Casimir inequalities for a spin-½ Heisenberg strip with four sites, one pentagon and one hexagon per cell

Each cell n ∈ ℤ has spins aₙ, bₙ, cₙ and dₙ of length ½ (ħ = 1), and

H = Σₙ [aₙ·bₙ + 2 (aₙ·dₙ + bₙ·bₙ₊₁ + dₙ·cₙ₊₁) + cₙ·aₙ₊₁ + cₙ·cₙ₊₁].

Bound the ground-state energy per cell, e, in exact rationals by adding angular momenta.

Bounds and percentage ranges are rounded outwards (lower ends down, upper ends up), but a fraction's decimal after ≈ is rounded to the nearest. The gap and percentages come from the printed bounds.

Averaged over n, let x = ⟨aₙ·bₙ⟩, y = ⟨aₙ·dₙ⟩, z = ⟨bₙ·bₙ₊₁⟩, u = ⟨cₙ·aₙ₊₁⟩, v = ⟨cₙ·cₙ₊₁⟩ and w = ⟨dₙ·cₙ₊₁⟩, so that e = x + 2y + 2z + u + v + 2w. A block here is two groups of spins, with one coupling inside each and one between them. The pairs in a group of total length A add up to [A(A + 1) − Σs(s + 1)]/2, and groups of lengths A ≥ B have a scalar product in [−B(A + 1), AB]. A block's lowest level is a linear inequality on the means, and a linear program combines these.

Single bonds give x ≥ −3/4, y ≥ −3/4, z ≥ −3/4, u ≥ −3/4, v ≥ −3/4 and w ≥ −3/4, so e ≥ −3/4 − 3/2 − 3/2 − 3/4 − 3/4 − 3/2 = −27/4 = −6.75.

Blocks of three spins:
- a₁·(b₁ + d₁) ≥ −½×(1 + 1), so x + y ≥ −1 (the last optimum had −3/2).
- a₂·(c₁ + d₂) ≥ −½×(1 + 1), so y + u ≥ −1 (was −3/2).
- d₁·(a₁ + c₂) ≥ −½×(1 + 1), so y + w ≥ −1 (was −3/2).
- b₂·(b₁ + b₃) ≥ −½×(1 + 1), so z ≥ −1/2 (was −3/4).
- c₂·(d₁ + a₃) ≥ −½×(1 + 1), so u + w ≥ −1 (was −3/2).
- c₂·(c₁ + d₁) ≥ −½×(1 + 1), so v + w ≥ −1 (was −3/2).
Then e = (x + y) + (1/2)(y + u) + (1/2)(y + w) + 2z + (1/2)(u + w) + (v + w) ≥ −1 − 1/2 − 1/2 − 1 − 1/2 − 1 = −9/2 = −4.5. An optimal point is x = −1/2, y = −1/2, z = −1/2, u = −1/2, v = −1/2, w = −1/2.

Blocks of four spins:
- b₂·(b₁ + a₂ + b₃) ≥ −½×(3/2 + 1), so x + 2z ≥ −5/4 (was −3/2).
- c₂·(c₁ + d₁ + a₃) ≥ −½×(3/2 + 1), so u + v + w ≥ −5/4 (was −3/2).
- c₂·(c₁ + d₁ + c₃) ≥ −½×(3/2 + 1), so 2v + w ≥ −5/4 (was −3/2).
Then e = (x + 2z) + (2/3)(y + u) + (4/3)(y + w) + (1/3)(u + v + w) + (1/3)(2v + w) ≥ −5/4 − 2/3 − 4/3 − 5/12 − 5/12 = −49/12 ≈ −4.0833. An optimal point is x = −1/4, y = −7/12, z = −1/2, u = −5/12, v = −5/12, w = −5/12.

Blocks of five spins:
- c₂·(c₁ + d₁ + a₃ + c₃) ≥ −½×(2 + 1), so u + 2v + w ≥ −3/2 (was −5/3).
Then e = (x + 2z) + (1/2)(y + u) + (3/2)(y + w) + (1/2)(u + 2v + w) ≥ −5/4 − 1/2 − 3/2 − 3/4 = −4. An optimal point is x = −1/4, y = −3/4, z = −1/2, u = −1/4, v = −1/2, w = −1/4. Such blocks of six gain nothing in x, y, z, u, v and w alone.

All two-group blocks of up to six among nine consecutive spins (ordered a₁, b₁, c₁, d₁, a₂, …), with 32 unknowns, give e ≥ −3.7952 from 27 inequalities, a separate certificate that is not printed.

From above, take products of blocks in which two groups at full length are coupled to their least total spin. The projection theorem gives the moments, and a bond between blocks has their product. Periods of 1 and 2 cells were searched.
- Single spins, repeated every two cells: point a₁, b₂, c₂, d₂ up and b₁, c₁, d₁, a₂ down. Then x = −1/4, y = −1/4, z = −1/4, u = 1/4, v = −1/4 and w = −1/4, so e ≤ −7/4 = −1.75.
- Pairs, repeated every two cells: couple a₁ with d₁ to a singlet, so that ⟨a₁·d₁⟩ = −3/4; likewise b₁ with b₂; likewise c₁ with c₂; likewise a₂ with d₂. Then x = 0, y = −3/4, z = (−3/4 + 0)/2 = −3/8, u = 0, v = (−3/4 + 0)/2 = −3/8 and w = 0, so e ≤ −21/8 = −2.625.
- Up to five spins, repeated every two cells: couple a₁ + c₂ (spin 1) with d₁ to total spin ½, pointing up, so that, for example, ⟨a₁·d₁⟩ = −1/2, ⟨aᶻ₁⟩ = 1/3 and ⟨dᶻ₁⟩ = −1/6; likewise a₂ + c₃ with d₂, pointing down; couple b₁ with b₂ to a singlet, so that ⟨b₁·b₂⟩ = −3/4. Then x = 0, y = −1/2, z = (−3/4 + 0)/2 = −3/8, u = 1/9, v = −1/9 and w = −1/2, so e ≤ −11/4 = −2.75.

Numerically, weighted clusters of 13 spins certify e ≥ −3.504 (0.6 s for the best cluster tried), and a matrix-product state of bond dimension 32 certifies e ≤ −3.257 (2 s). The gap between the rational bounds −3.7952 (from all two-group blocks) and −11/4 is 1.05, about 32% of |e| ≈ 3.257. By the numerical bounds, the rational lower bound's own error is 27 to 52% of that gap.

The matrix-product state has x = −0.189, y = −0.520, z = −0.406, u = −0.154, v = −0.199 and w = −0.432 (uncertified). Its excess over −4, which includes its own error, is the sum of each inequality's slack times its multiplier:

inequality | slack | multiplier | product
x + 2z ≥ −5/4 | 0.249 | 1 | 0.249
y + u ≥ −1 | 0.326 | 1/2 | 0.163
y + w ≥ −1 | 0.048 | 3/2 | 0.072
u + 2v + w ≥ −3/2 | 0.516 | 1/2 | 0.258

These products, from the rounded means, add up to 0.742.

With coupling J on the y, z and w bonds, e = x + Jy + Jz + u + v + Jw. Keep to coupled pairs. Other blocks then matter too:
- c₂·(c₁ + c₃) ≥ −½×(1 + 1), so v ≥ −1/2.
- a₂·(c₁ + b₂) ≥ −½×(1 + 1), so x + u ≥ −1.
- c₂·(c₁ + a₃ + c₃) ≥ −½×(3/2 + 1), so u + 2v ≥ −5/4.
- a₂·(c₁ + b₂ + d₂) ≥ −½×(3/2 + 1), so x + y + u ≥ −5/4.

J | optimal x, y, z, u, v, w | e ≥
0 to 1/2 | −3/4, −1/4, −1/4, −1/4, −1/2, −1/4 | −3/2 − (3/4)J
1/2 to 1 | −3/4, −1/4, −1/4, −1/4, −1/4, −3/4 | −5/4 − (5/4)J
1 to 4 | −1/4, −3/4, −1/2, −1/4, −1/2, −1/4 | −1 − (3/2)J